Certified correlations of the spin-½ Heisenberg sawtooth chain with a field along z

Each cell n ∈ ℤ has spins aₙ and bₙ of length ½ (ħ = 1), and

H = Σₙ [−aₙ·bₙ − bₙ·aₙ₊₁ + 2 aₙ·aₙ₊₁ − 0.5 (aᶻₙ + bᶻₙ)].

Bound the mean of O = aₙ·bₙ, averaged over n, in every ground state, and then other correlations.

Bounds, including those on probabilities, are rounded outwards (lower ones down, upper ones up). Widths and probabilities come from the printed bounds.

The spectrum of O runs from −0.75 to 0.25. A matrix-product state of bond dimension χ = 48 has energy at most U = −1.2244 per cell. A ground state of H is a trial state for H + tΣₙO, so if that operator's energy is at least L(t), then t⟨O⟩ ≥ L(t) − U.

For t = 1, that operator is the sum of the translates of

K = −0.68 b₁·a₂ − 0.32 b₂·a₃ + 0.98 a₁·a₂ + 1.02 a₂·a₃ − 0.16 aᶻ₁ − 0.28 aᶻ₂ − 0.06 aᶻ₃ − 0.32 bᶻ₁ − 0.18 bᶻ₂.

The lowest sectors of K begin at −1.228 for total Sᶻ = −½, −1.341 for ½ and −1.3424 for 3/2. So ⟨O⟩ ≥ (−1.343 + 1.2244)/1 ≥ −0.119.

For t = −2, take

K = −1.5 a₁·b₁ − 1.5 a₂·b₂ − 0.4 b₁·a₂ − 0.6 b₂·a₃ + a₁·a₂ + a₂·a₃ + 0.1 aᶻ₁ − 0.5 aᶻ₂ − 0.1 aᶻ₃ − 0.5 bᶻ₁.

The lowest sectors of K begin at −1.464 for total Sᶻ = −½, −1.575 for ½ and −1.5963 for 3/2. So ⟨O⟩ ≤ (−1.597 + 1.2244)/(−2) ≤ 0.187.

Averaged over translations, any state's density matrix on the consecutive sites a₁, b₁, a₂, b₂, a₃, b₃, a₄, b₄ (written a₁…b₄) has equal marginals on its first and last six spins. Minimizing the energy over all such matrices, at round values of t picked with hindsight from the optimization below, gives:

t | L(t) | ⟨O⟩
−5 | −2.115 | ≤ 0.179
−2 | −1.516 | ≤ 0.146
−1 | −1.373 | ≤ 0.149
0.5 | −1.277 | ≥ −0.106
1 | −1.301 | ≥ −0.077
2 | −1.473 | ≥ −0.125

With t optimized for each side, and shown rounded, the interval closes as follows. Each row rests on separate certificates, which are not printed. Widths are fractions of the operator's spectral range.

best cluster tried of each length, by L(0) | L(0) | best t (lower, upper) | ⟨O⟩ | width | time
a₁b₁a₂ | −1.75001 | 2.52, −9.0 | −0.343 to 0.231 | 57% | 0.04 s
a₁…b₂ | −1.75001 | 2.18, −7.4 | −0.305 to 0.221 | 53% | 0.05 s
a₁…a₃ | −1.351 | 1.24, −2.65 | −0.104 to 0.182 | 29% | 0.08 s
a₁…b₃ | −1.349 | 1.39, −2.62 | −0.090 to 0.175 | 27% | 0.1 s
a₁…a₄ | −1.292 | 0.918, −1.5 | −0.078 to 0.146 | 22% | 0.2 s
a₁…b₄ | −1.287 | 1.01, −1.47 | −0.077 to 0.143 | 22% | 0.4 s

Without any U, a₁…b₄ allows −0.75 to 0.25; with U = −0.89 (χ = 1), −0.290 to 0.240; with U = −1.19 (χ = 2), −0.106 to 0.163.

The same method bounds other means. The last two columns, from the density matrix that gives L(0) and from the trial state, are uncertified.

operator | spectral range | proved on a₁…b₄ | width | at L(0) | trial state
aₙ·bₙ | 1 | −0.077 to 0.143 | 22% | 0.046 | 0.063
aₙ·aₙ₊₁ | 1 | −0.501 to −0.348 | 15% | −0.457 | −0.405
aᶻₙ | 1 | −0.017 to 0.176 | 19% | 0.062 | 0.087
bᶻₙ | 1 | 0.365 to 0.5 | 14% | 0.495 | 0.492
aᶻₙbᶻₙ | 0.5 | −0.025 to 0.088 | 23% | 0.030 | 0.041
aˣₙbˣₙ + aʸₙbʸₙ | 1 | −0.087 to 0.126 | 21% | 0.016 | 0.021
aᶻₙaᶻₙ₊₁ | 0.5 | −0.205 to −0.063 | 28% | −0.140 | −0.121
aˣₙaˣₙ₊₁ + aʸₙaʸₙ₊₁ | 1 | −0.353 to −0.245 | 11% | −0.317 | −0.283
bᶻₙbᶻₙ₊₁ | 0.5 | 0.121 to 0.25 | 26% | 0.245 | 0.242

These averages over n have consequences. The spins aₙ and aₙ₊₁ are entangled for at least some n, as −0.348 < −0.25, the limit for separable states, and form a singlet with mean probability 59.8 to 75.1%. The signs of ⟨aₙ·bₙ⟩, ⟨aᶻₙ⟩, ⟨aᶻₙbᶻₙ⟩ and ⟨aˣₙbˣₙ + aʸₙbʸₙ⟩ stay open.